Two-dimensional BH⁵⁺ at a bond length of 0.15: a moment bootstrap for the energy, and which identities to add

An electron moves in the xz plane around two fixed nuclei on the z axis: A, of charge 5, at z = −0.075, and B, of charge 1, at z = 0.075. The boron nucleus is A, not B. The electron's distances are a from A and b from B. E is the ground-state energy. In atomic units, without the constant Coulomb energy between A and B,
  H = −∇²/2 + V, with V = −5/a − 1/b.
A large variational calculation gives E ≈ −57.7139 (computed), and the continuum starts at 0. The task is to prove a lower bound without a basis set.

The configurations are |a − b| ≤ 0.15 ≤ a + b. Let c = (a² + b² − 0.0225)/(2ab), the cosine of the angle between the directions to A and B. The lowest state is unique and has no nodes, so it is a function of a and b. With Δ = ∇²,
  |∇a|² = 1, |∇b|² = 1, ∇a·∇b = c, Δa = 1/a, Δb = 1/b.

Let ψ be the lowest state, ⟨X⟩ the mean of X with weight |ψ|², and g = ∇ ln ψ. For any function f, ⟨f(H − E)⟩ = 0, which after integrating by parts reads
  ⟨f|g|²/2 + f(V − E) − Δf/4⟩ = 0.
For any vector field Y, integrating by parts gives
  ⟨Y·g + div Y/2⟩ = 0,
where div(h∇v) = ∇h·∇v + hΔv. Here Y and ∇f must stay bounded near the charges, have no jumps, and grow at most like a power, so that no boundary term is left. The bootstrap keeps a few of these identities, forgets that they come from a wave function, and allows any probability distribution of the configuration and of g that satisfies them. The bound is the lowest energy of any allowed distribution. An identity that this distribution already satisfies can't improve it alone. One that it violates may not either, if other distributions tie with it. To prove a bound, add the identities with multipliers, so that f and Y become sums. Completing the square in g gives
  ⟨f(V − E) − Δf/4 + div Y/2 − |Y|²/(2f)⟩ ≤ 0, provided that f ≥ 0.
So if the function in these brackets is nowhere negative with E₀ in place of E, then (E − E₀)⟨f⟩ ≥ 0, and E ≥ E₀. “Proved” means that this was verified rigorously for all configurations by Bernstein subdivision. Proved bounds are rounded down, and the gaps and their percentages come from the bounds and E as printed. Limits are for ε → 0⁺, and a vanishing probability can still add to a mean that is large there. The distributions are rounded, so they meet even the kept identities only to within about 3% of their terms.

Each round scans a list of 28 simple identities for single additions, taking each f with its matching Y. It also looks for groups, by adding all the identities up to some degree and, if they gain, dropping the least useful in turn. It sets aside additions that gain too little, are numerically doubtful, or would bring more than 6 new identities or 17 in all. Of the rest it keeps the one with the largest estimate of ln(old gap/new gap)/(n + 1), even if another has a better bound. Here n is the number of identities added, and the gap is to the computed E. Any other additions shown are picked afterwards, and only if their bounds are worse and don't nearly tie. The tests on the distributions also come afterwards, and play no part in the choice.

Start with (1), (2) and (3):
  (1) f = 1: ⟨|g|²⟩/2 − 5⟨1/a⟩ − ⟨1/b⟩ − E = 0.
  (2) Y = ∇a: ⟨∇a·g⟩ + ⟨1/a⟩/2 = 0.
  (3) Y = ∇b: ⟨∇b·g⟩ + ⟨1/b⟩/2 = 0.
With f = 1 and Y = 10∇a + 2∇b, E ≥ −72 is proved, which leaves a gap of 14 to the computed E.
The allowed distribution with the lowest energy is about this one (computed), which no wave function has:
  probability 1 at a = 0.1, b = 0.25 (on the axis, on the side of A), with g = −10∇a − 2∇b
  probability 20ε at a = 0.15 + ε, b = ε (at B), with g = −10∇a − 2∇b
  probability 14ε at a = ε, b = 0.15 + ε (at A), with g = −10∇a − 2∇b

Round 1. Some of the candidate identities, tested on this distribution with E = −72:
  (4) f = b²: ⟨b²|g|²⟩/2 − 1 − 5⟨b²/a⟩ − ⟨b⟩ − E⟨b²⟩ = 0.
    Here the left side is 4.50 − 1.00 − 4.70 − 0.25 + 4.50 ≈ 3.05.
  (5) Y = b²∇a: ⟨b²∇a·g⟩ + ⟨b²/a⟩/2 + ⟨bc⟩ = 0.
    Here the left side is −0.750 + 0.470 + 0.250 ≈ −0.030.
  (6) Y = b²∇b: ⟨b²∇b·g⟩ + 3⟨b⟩/2 = 0.
    Here the left side is −0.750 + 0.375 ≈ −0.375.
  (7) f = a²: ⟨a²|g|²⟩/2 − 1 − ⟨a²/b⟩ − 5⟨a⟩ − E⟨a²⟩ = 0.
    Here the left side is 0.72 − 1.00 − 0.49 − 0.50 + 0.72 ≈ −0.55.
  (8) Y = a²∇a: ⟨a²∇a·g⟩ + 3⟨a⟩/2 = 0.
    Here the left side is −0.120 + 0.150 ≈ 0.030.
  (9) Y = a²∇b: ⟨a²∇b·g⟩ + ⟨a²/b⟩/2 + ⟨ac⟩ = 0.
    Here the left side is −0.120 + 0.245 + 0.100 ≈ 0.225.
  (10) f = b: ⟨b|g|²⟩/2 − ⟨1/b⟩/4 − 1 − 5⟨b/a⟩ − E⟨b⟩ = 0.
    Here the left side is 18.0 − 6.0 − 1.0 − 23.0 + 18.0 ≈ 6.0.
  (11) Y = b∇a: ⟨b∇a·g⟩ + ⟨b/a⟩/2 + ⟨c⟩/2 = 0.
    Here the left side is −3.00 + 2.30 + 0.50 ≈ −0.20.
  (12) Y = b∇b: ⟨b∇b·g⟩ + 1 = 0.
    Here the left side is −3.00 + 1.00 ≈ −2.00.
  (13) f = a: ⟨a|g|²⟩/2 − ⟨1/a⟩/4 − 5 − ⟨a/b⟩ − E⟨a⟩ = 0.
    Here the left side is 7.20 − 6.00 − 5.00 − 3.40 + 7.20 ≈ 0.00.
  (14) Y = a∇a: ⟨a∇a·g⟩ + 1 = 0.
    Here the left side is −1.20 + 1.00 ≈ −0.20.
  (15) Y = a∇b: ⟨a∇b·g⟩ + ⟨a/b⟩/2 + ⟨c⟩/2 = 0.
    Here the left side is −1.20 + 1.70 + 0.50 ≈ 1.00.
Adding identities to those kept so far would give (computed):
  (4), (5) and (6): E ≥ −64.2
  (7), (8) and (9): E ≥ −60.0
  (10), (11) and (12): E ≥ −61.4
  (13), (14) and (15): E ≥ −61.6
Keep (7), (8) and (9). Leaving one of them out would give, for example (computed):
  (7) and (8) alone: no gain (meaning under about 1% of what is left to gain)
  (7) and (9) alone: E ≥ −63.2
With f = 1 + 0.37a² and Y = (10 − 70a²)∇a + (0.433 + 70.4a²)∇b, E ≥ −60.1 is proved, which leaves a gap of 2.4.

Round 2. Adding identities to those kept so far would give (computed):
  (6): E ≥ −59.66
  (10) and (15): E ≥ −58.42
  (4), (5) and (6): E ≥ −58.97
Keep (10) and (15). Leaving one of them out would give, for example (computed):
  (10) alone: E ≥ −59.92
  (15) alone: E ≥ −59.43
With f = 1 + 0.32b + 0.37a² and Y = (10.4814 − 48a²)∇a + (0.33 + 5.5a + 46a²)∇b, E ≥ −58.45 is proved, which leaves a gap of 0.74.
The allowed distribution with the lowest energy is about this one (computed), which no wave function has:
  probability 0.43 at a = 0.118, b = 0.268 (on the axis, on the side of A), with g = −9∇a − 1.5∇b
  probability 0.32 at a = 0.07, b = 0.08 (between A and B, on the side of A), with g = −9.97∇a − 0.92∇b
  probability 0.15 at a = 0.013, b = 0.163 (on the axis, on the side of A), with g = −9.95∇a − 0.39∇b
  probability 0.1 at a = 0.25, b = 0.1 (on the axis, on the side of B), with g = −7.09∇a − 4.34∇b
  probability 1.2ε at a = 0.15 + ε, b = ε (at B), with g = −9.32∇a − 2.2∇b

Round 3. Some of the candidate identities, tested on this distribution with E = −58.45:
  (12) as above.
    Here the left side is −1.35 + 1.00 ≈ −0.35.
  (13) as above.
    Here the left side is 5.45 − 5.04 − 5.00 − 0.91 + 5.85 ≈ 0.35.
  (14) as above.
    Here the left side is −1.04 + 1.00 ≈ −0.04.
Adding identities to those kept so far would give (computed):
  (12): E ≥ −58.28
  (13) and (14): E ≥ −58.39
Keep (12). With f = 1 + 0.24b + 0.38a² and Y = (10.361 − 45.5a²)∇a + (0.381 + 5a − 0.5b + 45a²)∇b, E ≥ −58.3 is proved, which leaves a gap of 0.59.
The allowed distribution with the lowest energy is about this one (computed), which no wave function has:
  probability 0.599 at a = 0.071, b = 0.158 (on the side of A), with g = −9.74∇a − 0.85∇b
  probability 0.17 at a = 0.157, b = 0.307 (on the axis, on the side of A), with g = −8.53∇a − 2∇b
  probability 0.12 at a = 0.065, b = 0.085 (between A and B, on the side of A), with g = −9.95∇a − 0.84∇b
  probability 0.085 at a = 0.274, b = 0.124 (on the axis, on the side of B), with g = −6.56∇a − 4.79∇b
  probability 0.026 at a = 0.003, b = 0.153 (on the axis, on the side of A), with g = −9.99∇a − 0.31∇b
  probability 2ε at a = 0.15 + ε, b = ε (at B), with g = −9.26∇a − 2.1∇b

Round 4. Some of the candidate identities, tested on this distribution with E = −58.3:
  (14) as above.
    Here the left side is −1.04 + 1.00 ≈ −0.04.
  (16) f = a²b: ⟨a²b|g|²⟩/2 − ⟨a²/b⟩/4 − ⟨b⟩ − ⟨a²⟩ − 5⟨ab⟩ − ⟨ac⟩ − E⟨a²b⟩ = 0.
    Here the left side is 0.148 − 0.034 − 0.172 − 0.014 − 0.092 − 0.056 + 0.151 ≈ −0.069.
  (17) Y = a²b∇b: ⟨a²b∇b·g⟩ + ⟨a²⟩ + ⟨abc⟩ = 0.
    Here the left side is −0.0241 + 0.0141 + 0.0127 ≈ 0.0027.
  (11) as above.
    Here the left side is −1.75 + 1.59 + 0.18 ≈ 0.02.
  (18) Y = a²b∇a: ⟨a²b∇a·g⟩ + 3⟨ab⟩/2 + ⟨a²c⟩/2 = 0.
    Here the left side is −0.0277 + 0.0277 + 0.0055 ≈ 0.0055.
  (19) Y = ab∇b: ⟨ab∇b·g⟩ + ⟨a⟩ + ⟨bc⟩/2 = 0.
    Here the left side is −0.141 + 0.100 + 0.044 ≈ 0.003.
  (13) as above.
    Here the left side is 5.46 − 5.09 − 5.00 − 0.94 + 5.85 ≈ 0.28.
Adding identities to those kept so far would give (computed):
  (14): no gain
  (11): E ≥ −58.26
  (16), (17) and (18): E ≥ −57.95
  (19): no gain
  (13) and (14): E ≥ −58.24
Keep (16), (17) and (18). Leaving one of them out would give, for example (computed):
  (16) and (17) alone: no gain
  (16) and (18) alone: no gain
With f = 1 + 0.02b + 1.317a² + 0.93a²b and Y = (10.0301 − 35.4a² + 160a²b)∇a + (0.394 + 5a − 0.85b + 41.6a² − 150a²b)∇b, E ≥ −57.97 is proved, which leaves a gap of 0.26.

Round 5. Some of the candidate identities:
  (20) Y = ab∇a: ⟨ab∇a·g⟩ + ⟨b⟩ + ⟨ac⟩/2 = 0.
Adding identities to those kept so far would give (computed):
  (19): E ≥ −57.894
  (13) and (14): E ≥ −57.934
  (11): E ≥ −57.944
  (20): no gain
  (6): E ≥ −57.855
Keep (6). With f = 1 − 0.084b + 1.21a² + 2.9a²b and Y = (9.8741 − 34.5a² + 210a²b)∇a + (0.4904 + 4.26a − 2.15b + 40.7a² + 4b² − 180a²b)∇b, E ≥ −57.859 is proved, which leaves a gap of 0.15.

Round 6. Adding identities to those kept so far would give (computed):
  (19): E ≥ −57.840
  (14): E ≥ −57.826
  (11): E ≥ −57.853
Keep (14). With f = 1 − 0.104b − 0.629a² + 4a²b and Y = (9.8441 − 1.6a − 49a² + 200a²b)∇a + (0.5095 + 3.9a − 2.4b + 38.7a² + 4.6b² − 160a²b)∇b, E ≥ −57.83 is proved, which leaves a gap of 0.12.

Round 7. Some of the candidate identities:
  (21) Y = ab²∇a: ⟨ab²∇a·g⟩ + ⟨b²⟩ + ⟨abc⟩ = 0.
Adding identities to those kept so far would give (computed):
  (11): E ≥ −57.817
  (13): no gain
  (21): E ≥ −57.808
  (19): E ≥ −57.819
Keep (21). With f = 1 − 0.079b − 1.15a² + 6.05a²b and Y = (9.8827 − 2.4a − 53.7a² + 215a²b + 20ab²)∇a + (0.459 + 4.3a − 1.81b + 38.9a² + 3.3b² − 170a²b)∇b, E ≥ −57.812 is proved, which leaves a gap of 0.098.
One more round was tried, but did not end in a better proved bound.

With 15 identities, the gap is 0.69% of the first one, and 0.17% of the binding energy.